Moment hierarchy for a compass-type model on the triangle-decorated NbO net, K = (1, 1, 1)

Spins 1/2 with Pauli matrices σ = (X, Y, Z) sit on the infinite NbO net with an extra site joined to both ends of every bond. Its 3D cell has nine sites (A1 to A3, B1 to B6), and A2(1,1,0) is A2 shifted by (1,1,0) cells. Each cell's 18 bonds form three symmetry classes:
class 1, K₁ = 1: x-bonds A1–A2, A1–A2(1,1,0), A1–A3(1,0,0), A1–A3(0,0,−1), A2–A3, A2–A3(0,−1,−1) (original bonds, making a connected net)
class 2, K₂ = 1: y-bonds A1–B3, A1–B6, A2–B4, A2–B5(0,−1,−1), A3–B1(0,0,1), A3–B2(−1,0,0) (making three-site paths)
class 3, K₃ = 1: x-bonds A1–B1, A1–B2, A2–B3, A2–B6(−1,−1,0), A3–B4, A3–B5 (making three-site paths)
H = Σ K σᵞᵢσᵞⱼ counts each bond once. Here γ is the bond's own axis. Bound the ground-state energy per site, e.

Bounds and proved ranges are rounded outwards (lower ends down, upper ends up). Gaps and percentages come from the printed numbers.

Let k₁, k₂, k₃ be the means of ⟨σᵞσᵞ⟩ over each class. Then e = (2/3)k₁ + (2/3)k₂ + (2/3)k₃. Squares give a first bound. Products are symmetrized, so that anticommuting strings cancel, and a string outside H is bounded by ±1.
Call A1 site 0 and A2, A3(1,0,0), A3(0,0,−1), A2(1,1,0), B3, B6, B1, B2 sites 1 to 8, with T₁ = X₀X₁+X₀X₂+X₀X₃+X₀X₄, T₂ = Y₀Y₅+Y₀Y₆ and T₃ = X₀X₇+X₀X₈. For V = 4.47 + 0.55 T₁ + T₂ + 0.89 T₃,
  0 ≤ V² = 19.9809 + 4.917 T₁ + 8.94 T₂ + 7.9566 T₃ + 0.3025 T₁² + 1.1 T₁T₂ + 0.979 T₁T₃ + T₂² + 1.78 T₂T₃ + 0.7921 T₃².
On average T₁ = 4k₁, T₂ = 2k₂, T₃ = 2k₃, T₁² ≤ 16, T₁T₂ = 0, T₁T₃ ≤ 8, T₂² ≤ 4, T₂T₃ = 0 and T₃² ≤ 4, so 19.668 k₁ + 17.88 k₂ + 15.9132 k₃ ≥ −39.8213.
Call B1 site 0 and A3(0,0,−1), A1 sites 1 to 2, with T₁ = Y₀Y₁ and T₂ = X₀X₂. For V = 1.12 + 0.5 T₁ + T₂,
  0 ≤ V² = 1.2544 + 1.12 T₁ + 2.24 T₂ + 0.25 T₁² + T₁T₂ + T₂².
On average T₁ = k₂, T₂ = k₃, T₁² = 1, T₁T₂ = 0 and T₂² = 1, so 1.12 k₂ + 2.24 k₃ ≥ −2.5044.
Multiplying by 0.03359 and 0.05899 and adding gives e ≥ −1.48534 + R, with the remainder R = 0.00602 k₁ + 0.000009 k₂ + 0.000005 k₃ (rounded away from zero). Since k₁ ≥ −1, k₂ ≥ −1 and k₃ ≥ −1, R ≥ −0.00604. So e ≥ −1.4914.

Any state bounds e from above. These repeat a unit along the given cell vectors, perhaps with commuting or disjoint gates on top, so that interval arithmetic can evaluate them on the infinite lattice.
optimized unit | repeated by | e ≤
18 unentangled spins | (1,1,0) (1,0,1) (0,1,1) | −1.3333
18 spins with 36 commuting gates exp(−iθSᶻSᶻ), one a bond, in local axes | (1,1,0) (1,0,1) (0,1,1) | −1.3813
one 16-site and two 1-site clusters | (1,1,0) (1,0,1) (0,1,1) | −1.3613
one 16-site and two 1-site clusters joined by three 4-site gates | (1,1,0) (1,0,1) (0,1,1) | −1.3826

The matrix ⟨P†Q⟩ over any list of operators is positive semidefinite in every state. A ground state averaged over symmetries keeps its energy, so entries can be equated under translations and 24 point operations, and many vanish or coincide by spin symmetries and time reversal. Optimizing over the remaining entries, or moments, is a semidefinite program, whose dual certificate is verified in interval arithmetic. Lists are centred on A1 and B1, with 1 included, and reach is the sum of an operator's sites' distances from the centre, in bonds. For example, with A1, A2, B3, B1 as sites 0 to 3, the matrix's real part includes
P \ Q | X₀ | X₁ | X₃ | iZ₀Y₂
X₀ | 1 | k₁ | k₃ | k₂
X₁ | k₁ | 1 | ⟨X₁X₃⟩ | 0
X₃ | k₃ | ⟨X₁X₃⟩ | 1 | 0
iZ₀Y₂ | k₂ | 0 | 0 | 1

rung | operators added (how many at each centre) | moments | e ≥ | relative gap to −1.3826 | uncertified k₁, k₂, k₃ | seconds
1 | X, Y, Z to reach 1 (27+9); H's own bond strings to reach 1 (8+2) | 17 | −1.4908 | 7.8% | −0.89, −0.45, −0.89 | <0.1
2 | X, Y, Z to reach 2 (99+45); H's own bond strings to reach 4 (48+21) | 214 | −1.4908 | 7.8% | −0.89, −0.45, −0.89 | <0.1
3 | other Pauli strings on bonds to reach 4 (384+168) | 540 | −1.3887 | 0.44% | −0.95, −0.18, −0.96 | 0.3
4 | products of spins two steps apart to reach 2 (432+108) | 1304 | −1.3850 | 0.17% | −0.95, −0.17, −0.96 | 2
5 | three-spin products to reach 3 (1404+351) | 1304 | −1.3829 | 0.022% | −0.96, −0.15, −0.96 | 4
6 | other Pauli strings on bonds to reach 7 (2464+1432); products of spins two steps apart to reach 3 (648+216) | 4092 | −1.3829 | 0.022% | −0.96, −0.15, −0.96 | 37
Three-spin products live on connected triples.

Starting from rung 5's −1.3829, each group of operators is either dropped or extended by one shell, and the extensions' gains were used to choose rung 6:
operators | e ≥ if dropped | next reach (how many) | moments | e ≥ if extended
X, Y, Z | −1.3829 | 3 (291+153) | 2257 | −1.3829
H's own bond strings | −1.3829 | 5 (120+57) | 2138 | −1.3829
other Pauli strings on bonds | −1.3829 | 5 (960+456) | 1826 | −1.3829
products of spins two steps apart | −1.3829 | 3 (648+216) | 1926 | −1.3829
three-spin products | −1.3850 | not run | – | –

Rung 5 raises the −1.4914 worked out above to −1.3829, with a separate certificate that isn't printed. So −1.3829 ≤ e ≤ −1.3826. Minimizing and maximizing a mean under rung 5 and e ≤ −1.3826 bounds it too.
symmetry-averaged mean | rung 6, uncertified | best trial state | proved range
k₁ | −0.956 | −0.956 | −0.962 to −0.948
k₂ | −0.155 | −0.153 | −0.168 to −0.142
k₃ | −0.964 | −0.965 | −0.970 to −0.957

At other values of K₃, rung 5 and a state with commuting gates, its repeating unit and angles chosen afresh for each row, give these bounds, beside the rung's uncertified means:
K₃ | e ≥ | e ≤ | relative gap | k₁ | k₂ | k₃
0.25 | −0.9222 | −0.9050 | 1.9% | −0.85 | −0.33 | −0.79
0.5 | −1.0673 | −1.0615 | 0.55% | −0.92 | −0.23 | −0.92
0.75 | −1.2233 | −1.2205 | 0.23% | −0.94 | −0.18 | −0.95
1.25 | −1.5443 | −1.5432 | 0.071% | −0.96 | −0.14 | −0.97
1.5 | −1.7068 | −1.7059 | 0.053% | −0.97 | −0.12 | −0.98
2 | −2.0338 | −2.0333 | 0.025% | −0.98 | −0.10 | −0.98